The first electron miniband of a CdTe/CdMgTe superlattice with four layers in 14.8 nm

At zero in-plane momentum, an electron's envelope u(z) has H = −(d/dz) p (d/dz) + V, with p = (38.1/m) meV nm² for a relative mass m. These model layers repeat without end:

layer | material | d (nm) | V (meV) | m
1 | Cd0.7Mg0.3Te | 0.8 | 360 | 0.12
2 | CdTe | 7 | 0 | 0.1
3 | Cd0.7Mg0.3Te | 1 | 360 | 0.12
4 | CdTe | 6 | 0 | 0.1

Enclose miniband 1 for all Bloch vectors, in meV.

All bounds are rounded outwards (lower ones down, upper ones up). Widths, gaps and percentages come from the printed bounds.

A free (Neumann) cut lets u jump, so it can only lower the levels. A hard (Dirichlet) one forces u = 0, and can only raise them. Neither leaves any dependence on the Bloch vector. Cutting all four interfaces leaves boxes with levels V + p(jπ/d)², from j = 0 if free and j = 1 if hard. Here p ≈ 317.5, 381.0, 317.5, 381.0 and pπ²/d² ≈ 4896, 76.74, 3134, 104.5. Rounded outwards, the free levels start 0, 0 and the hard ones 77, 105.

Cutting through the middles of layers 1 and 3 leaves two wells.

between layers | lowest free levels ≥ | lowest hard levels ≤
1 and 3 | 27.3, 124.7 | 58.8, 235.3
3 and 1 | 33.0 | 76.8

Sorted, these put miniband 1 in [27.3, 58.8] and miniband 2 above 33.0, which doesn't separate them.

Each level is certified by a count. A layer's solution with end values u and w gives ⟨H − E⟩ = a(u² + w²) − 2buw, where q = √(|E − V|/p), a = pq cot qd and b = pq/sin qd (hyperbolic if E < V). Adding these forms gives an exact Schur complement, a cyclic matrix in which neighbouring interfaces couple by −b (the last by +b if u is antiperiodic). So the levels below E number Σ ⌊qd/π⌋, over layers with E > V, plus that matrix's negative pivots (Wittrick–Williams).

By Floquet theory the bottom of miniband 1 is the first periodic level. At E = 29.6, with p and q unrounded in the later columns:

layer | E − V | q | qd | a | b
1 | −330.4 | 1.0201 | 0.816 | 481.30 | 356.02
2 | 29.6 | 0.2787 | 1.951 | −42.45 | 114.37
3 | −330.4 | 1.0201 | 1.020 | 420.68 | 268.46
4 | 29.6 | 0.2787 | 1.672 | −10.82 | 106.75

From the interface before layer 1, the diagonal is 470.48, 438.85, 378.23, 409.86 and the corner entry −106.75. These rounded entries have pivots 470, 169, 301, 0.59, of the same signs as the exact ones, so the count is 0 + 0 = 0 and the bottom is above 29.6.

The top of miniband 1 is the first antiperiodic level. At E = 39.5:

layer | E − V | q | qd | a | b
1 | −320.5 | 1.0047 | 0.804 | 478.87 | 357.16
2 | 39.5 | 0.3220 | 2.254 | −99.83 | 158.17
3 | −320.5 | 1.0047 | 1.005 | 417.77 | 269.77
4 | 39.5 | 0.3220 | 1.932 | −46.33 | 131.13

From the interface before layer 1, the diagonal is 432.54, 379.04, 317.94, 371.44 and the corner entry 131.13. These rounded entries have pivots 433, 84.1, 20.5, −20.9, of the same signs as the exact ones, so the count is 0 + 1 = 1 and the top is below 39.5.

Bisecting on the same count gives the levels for each choice of cut:

cut at | bottom ≥ | top ≤ | excess over the last row's width | time
every interface | 0 | 77 | 683% | –
every barrier | 27.3 | 58.8 | 220% | 0.1 s
middle of layer 1 only | 29.2 | 44.3 | 53% | 62 ms on average
middle of layer 2 only | 29.4 | 48.0 | 89% | –
middle of layer 3 only | 29.3 | 40.9 | 18% | –
middle of layer 4 only | 29.47 | 39.83 | 5.3% | –
no cut | 29.61 | 39.45 | – | 46 ms

The free cut in layer 1 loses about 0.41 at the bottom. Adding γu² just after it and subtracting γu² just before it changes nothing in the uncut crystal, but makes the bound 29.51 at γ = 12, 29.61 at γ = 23 and 29.13 at γ = 47 meV nm. These γ are chosen from the uncut crystal's edge state, as about half, once and twice its p(du/dz)/u ≈ 23.5 there.

With no cut, the bottom is also at most 29.62 and the top at least 39.44, so the width lies in [9.82, 9.84]. Miniband 2 starts in [48.41, 48.42], so the gap above lies in [8.96, 8.98].